Low levels of a sum of two powers, bounded by tangent power laws

In the continuum in three dimensions, H = −∇² + V(r) (ħ = 1, mass ½), with V(r) = r + 4√r. A level (n,ℓ) has n radial nodes and angular momentum ℓ. Bound (0,0), (0,1), (1,0), (1,1), (2,0), (0,4), (2,1), (1,3) and (3,0), with errors relative to each level's kinetic energy.

Bounds are rounded outwards (lower ones down, upper ones up). Errors and gaps come from the printed numbers.

Here V′ = 2/√r + 1 is positive, and V″ = −1/r^(3/2). If V is a convex function of h(r), each tangent c + a h lies below V and bounds every level from below, by min–max. Concavity gives upper bounds. Any contact radius t is valid. The tables round the best t, and give the tangent's a and c, the level in the potential a h, and the bound that results. Errors are measured from the middle of the node count's intervals, in the last table.

For h = −1/r, rV″ + 2V′ = 3/√r + 2 is positive, so V is convex in h. Then a = 2t^(3/2) + t² and c = 6√t + 2t. The Coulomb levels give E ≥ c − 0.25a²/N², with N = n + ℓ + 1. This is best where t³V′ = 2t^(5/2) + t³ equals 2N².
level | N | t | a | c | level of a h | lower | error
(0,0) | 1 | 0.86 | 2.335 | 7.284 | −1.363 | 5.92 | 53%
(0,1) | 2 | 1.44 | 5.530 | 10.080 | −1.911 | 8.16 | 30%
(1,0) | 2 | 1.44 | 5.530 | 10.080 | −1.911 | 8.16 | 76%
(1,1) | 3 | 1.95 | 9.249 | 12.279 | −2.376 | 9.90 | 55%
(2,0) | 3 | 1.95 | 9.249 | 12.279 | −2.376 | 9.90 | 83%
(0,4) | 5 | 2.8 | 17.21 | 15.640 | −2.962 | 12.67 | 13%
(2,1) | 4 | 2.4 | 13.196 | 14.095 | −2.721 | 11.37 | 66%
(1,3) | 5 | 2.8 | 17.21 | 15.640 | −2.962 | 12.67 | 35%
(3,0) | 4 | 2.4 | 13.196 | 14.095 | −2.721 | 11.37 | 86%

For h = r², rV″ − V′ = −3/√r − 1 is negative, so V is concave in h. Then a = 1/t^(3/2) + 0.5/t and c = 3√t + 0.5t. The oscillator gives E ≤ c + M√a, with M = 4n + 2ℓ + 3. This is best where t³V′ = 2t^(5/2) + t³ equals 0.5M².
level | M | t | a | c | level of a h | upper | error
(0,0) | 3 | 1.16 | 1.2314 | 3.8111 | 3.3291 | 7.15 | 26%
(0,1) | 5 | 1.7 | 0.74527 | 4.762 | 4.316 | 9.08 | 15%
(1,0) | 7 | 2.2 | 0.5337 | 5.550 | 5.114 | 10.67 | 28%
(1,1) | 9 | 2.6 | 0.4308 | 6.137 | 5.907 | 12.05 | 23%
(2,0) | 11 | 3 | 0.3591 | 6.696 | 6.592 | 13.29 | 28%
(0,4) | 11 | 3 | 0.3591 | 6.696 | 6.592 | 13.29 | 6.4%
(2,1) | 13 | 3.4 | 0.3066 | 7.232 | 7.198 | 14.43 | 25%
(1,3) | 13 | 3.4 | 0.3066 | 7.232 | 7.198 | 14.43 | 16%
(3,0) | 15 | 3.8 | 0.2666 | 7.748 | 7.745 | 15.50 | 28%

For h = √r, rV″ + V′/2 = 0.5 is positive, so V is convex in h. Then a = 4 + 2√t and c = −t. By scaling, E ≥ c + ε a^(4/5), where ε is a node-count bound for −∇² + √r.
level | ε | t | a | c | level of a h | lower | error
(0,0) | 1.8333 | 1.05 | 6.0494 | −1.0500 | 7.7375 | 6.687 | 3.9%
(0,1) | 2.3004 | 1.6 | 6.52982 | −1.6000 | 10.3211 | 8.721 | 2.6%
(1,0) | 2.5506 | 1.94 | 6.7857 | −1.940 | 11.801 | 9.86 | 5.5%
(1,1) | 2.8543 | 2.4 | 7.0984 | −2.400 | 13.691 | 11.29 | 4.7%
(2,0) | 3.0511 | 2.7 | 7.2863 | −2.700 | 14.944 | 12.24 | 6.4%
(0,4) | 3.2123 | 3 | 7.46410 | −3.0000 | 16.0398 | 13.039 | 1.4%
(2,1) | 3.2858 | 3.1 | 7.5214 | −3.100 | 16.507 | 13.40 | 5.9%
(1,3) | 3.3575 | 3.2 | 7.5777 | −3.200 | 16.969 | 13.76 | 3.8%
(3,0) | 3.4521 | 3.4 | 7.6878 | −3.400 | 17.649 | 14.24 | 6.9%

For h = r, V″ = −1/r^(3/2) is negative, so V is concave in h. Then a = 2/√t + 1 and c = 2√t. By scaling, E ≤ c + ε a^(2/3), where ε is a node-count bound for −∇² + r.
level | ε | t | a | c | level of a h | upper | error
(0,0) | 2.3382 | 1.09 | 2.9157 | 2.0881 | 4.7721 | 6.87 | 7.8%
(0,1) | 3.3613 | 1.64 | 2.56174 | 2.5612 | 6.2931 | 8.855 | 3.9%
(1,0) | 4.088 | 2 | 2.4142 | 2.828 | 7.357 | 10.19 | 8.2%
(1,1) | 4.8845 | 2.5 | 2.265 | 3.162 | 8.424 | 11.59 | 6.1%
(2,0) | 5.5206 | 2.8 | 2.1952 | 3.347 | 9.325 | 12.68 | 8.0%
(0,4) | 5.7945 | 3 | 2.1547 | 3.4641 | 9.6666 | 13.131 | 1.5%
(2,1) | 6.2077 | 3.2 | 2.1180 | 3.578 | 10.238 | 13.82 | 6.6%
(1,3) | 6.3322 | 3.3 | 2.10096 | 3.6332 | 10.3872 | 14.03 | 4.1%
(3,0) | 6.7868 | 3.6 | 2.0541 | 3.795 | 10.967 | 14.77 | 7.7%

A validated node count gives the true levels. They are shown with the gap between the best bounds above, the uncertified kinetic energy and mean radius, and the local power 1 + rV″/V′ there:
level | E between | envelope gap | ⟨T⟩ | ⟨r⟩ | power
(0,0) | 6.7481 and 6.7482 | 12% | 1.57 | 1.10 | 0.67
(0,1) | 8.7744 and 8.7745 | 6.4% | 2.08 | 1.64 | 0.70
(1,0) | 9.993 and 9.994 | 14% | 2.41 | 2.05 | 0.71
(1,1) | 11.420 and 11.421 | 11% | 2.78 | 2.49 | 0.72
(2,0) | 12.434 and 12.435 | 14% | 3.06 | 2.85 | 0.73
(0,4) | 13.0829 and 13.0830 | 2.9% | 3.22 | 2.99 | 0.73
(2,1) | 13.597 and 13.598 | 12% | 3.37 | 3.24 | 0.74
(1,3) | 13.889 and 13.890 | 7.8% | 3.44 | 3.31 | 0.74
(3,0) | 14.490 and 14.491 | 15% | 3.61 | 3.58 | 0.74

Of the eight steps between these levels in order of energy, the envelopes prove (0,0) < (0,1), (0,1) < (1,0), (1,0) < (1,1), (1,1) < (2,0), (2,0) < (0,4), (0,4) < (2,1) and (1,3) < (3,0). Convexity in −1/r itself (Baumgartner–Grosse–Martin) puts (1,0) above (0,1), (2,0) above (1,1), (1,3) above (0,4) and (3,0) above (2,1), in fact by 1.2, 1.0, 0.81 and 0.89. Concavity in r² puts (2,1) below (1,3), in fact by 0.29.